The spatial extent of trans-FNNF from density matrices under an energy cap

FNNF is a chain F–N–N–F with dihedral angle τ (0° is cis), with its middle bond along z, lying in the yz plane when planar. It has F–N = 1.37 Å, N–N = 1.22 Å, ∠FNN = 106° and τ = 180°. Ĥ is the Coulomb Hamiltonian of 8 electrons (24 more are frozen) in 8 orbitals: 6ag² 6bu² 2au² 7ag² of Hartree–Fock (RHF) in cc-pVDZ, and the 4 virtual combinations closest to the STO-3G space. Its rounded integrals define a finite-basis problem, not the continuum one. Energies are in mEh, with totals counted from E(RHF) = −307.599 Eh. The Fock levels are 6ag −690 (91% on F), 6bu −645 (63% on F), 2au −546 (64% on N), 7ag −544 (78% on N), 2bg 124 (96% on N), 7bu 250 (52% on N), 8ag 453 (70% on N) and 8bu 743 (99% on N). Percentages are uncertified weights of orbitals on sets of like atoms and, below, of vectors in excitations i → a of the RHF determinant (only the largest are listed).

ψ is the lowest of 480 ¹Ag states (in C₂h), and A is the spatial extent, Σr² over the 8 active electrons, about the centre of nuclear charge (in a₀²). Operators are projected on these states. Enclose ⟨A⟩ in ψ by semidefinite programs over the 334 elements of the one- and two-electron density matrices, given the electron number N, the spin S and an upper bound U on the energy. Bounds are rounded outwards. Widths are taken from the printed bounds; other table entries, intermediate steps and diagnostics use unrounded values.

The one-electron matrix of A has the rounded eigenvalues 2.26, 3.63, 3.77, 5.75, 6.17, 7.39, 9.27, 11.09. Filling the unrounded ones from either end with 4 pairs gives A₋ = 30.8 ≤ A ≤ A₊ = 67.9. Shell by shell, RHF gives 2×10.669 (6ag) + 2×8.600 (6bu) + 2×6.172 (2au) + 2×6.240 (7ag) ≈ 63.36. Every state has ⟨O†O⟩ ≥ 0 for O ~ aa (D), a†a† (Q) and a†a (G), and ⟨O†O + OO†⟩ ≥ 0 for aaa (T1) and a†aa (T2). For O ~ a†a that keep its spin and spatial symmetry, the eigenstate ψ also obeys 6 Brillouin equations ⟨[Ĥ, O]⟩ = 0 (B) and, being the lowest, stability, ⟨[O†, [Ĥ, O]]⟩ ≥ 0 (St). So ⟨A⟩ lies between the extremes of A over all density matrices that pass these tests and have ⟨Ĥ⟩ ≤ U; no gap is needed. With U = −51.61, from full CI, verified dual solutions give these intervals, whose widths are in units of 0.0715, the distance from RHF's 63.3610 to the uncertified true 63.2895:
conditions | largest block | seconds | energy ≥ | ⟨A⟩ | width
D and occupations ≤ 2 | 14 | 0.19 | −2983 | [39.8, 67.9] | 390
DQ | 14 | 0.21 | −897 | [46.9, 66.1] | 270
DQG | 20 | 0.55 | −60.8 | [62.3, 64.1] | 25
DQG + B | 20 | 0.50 | −60.8 | [62.92, 63.42] | 7.0
DQG + T1 + T2 | 144 | 20 | −52.02 | [63.10, 63.47] | 5.2
DQG + T1 + T2 + B | 144 | 18 | −52.02 | [63.241, 63.324] | 1.2

B removes 72% of the DQG width. It cannot raise the energy bound, since the relaxed set is closed under orbital rotations. T1 and T2 take the distance from that bound to U from 9.19 to 0.41, for which a square-root law predicts a width of 1.8×√(0.41/9.19) ≈ 0.38; it is 0.37. Keeping occupations between 0 and 2, DQG + B gives [62.74, 63.44] without D, [62.72, 63.44] without Q and [47.0, 63.9] without G.

On states of this N and S, with the squares O†O sorted by O's spin, the DQG certificates read, with rounded multipliers, A − 62.3 ⪰ 0.0505(U − Ĥ) + squares, whose mean in ψ includes 63% from singlet G, 16% from triplet G and 8.9% from singlet Q; and 64.1 − A ⪰ 0.0445(U − Ĥ) + squares, whose mean in ψ includes 62% from singlet G, 15% from triplet G and 9.0% from singlet D. DQG's extreme one-electron density matrices (uncertified) differ most in:
element | of A | at the minimum | in ψ | at the maximum
7ag–8ag | 1.77 | −0.054 | 0.034 | 0.140
6bu–7bu | 1.32 | −0.091 | 0.007 | 0.097
6ag–8ag | 1.54 | −0.042 | 0.020 | 0.077
6bu–8bu | 0.77 | −0.058 | −0.023 | −0.0002
The minimum has |⟨[Ĥ, O]⟩| = 140 for the rotation of 7ag into 8ag, and a violated doublet T2 condition, led by a†(2bg) a(2bg) a(2au). The maximum has |⟨[Ĥ, O]⟩| = 150 for the rotation of 7ag into 8ag, and a violated doublet T2 condition, led by a†(7bu) a(8ag) a(7ag).

Looser caps give these intervals, beside the extremes over genuine states under the same cap:
cap U | all ¹Ag states (uncertified) | DQG | DQG + B | DQG + B + St
none | – | [30.8, 67.9] | [31.2, 64.0] | [41.7, 63.9]
0 (RHF) | [61.1, 65.2] | [60.8, 65.3] | [62.1, 63.6] | [62.1, 63.6]
−49.6 (CISD) | [62.88, 63.69] | [62.2, 64.2] | [62.88, 63.43] | [62.88, 63.43]
−51.61 (full CI) | [63.274, 63.305] | [62.3, 64.1] | [62.92, 63.42] | [62.92, 63.42]

Under the RHF and CISD caps, DQG + B gives a narrower interval than perfect knowledge of which density matrices belong to states would. With no cap, B and St leave 60% of DQG's interval, and B alone 88%. The RHF value, 63.36096, is first excluded by DQG + T1 + T2 + B, and that proves that correlation in this space lowers ⟨A⟩ by 0.036 to 0.120 a₀².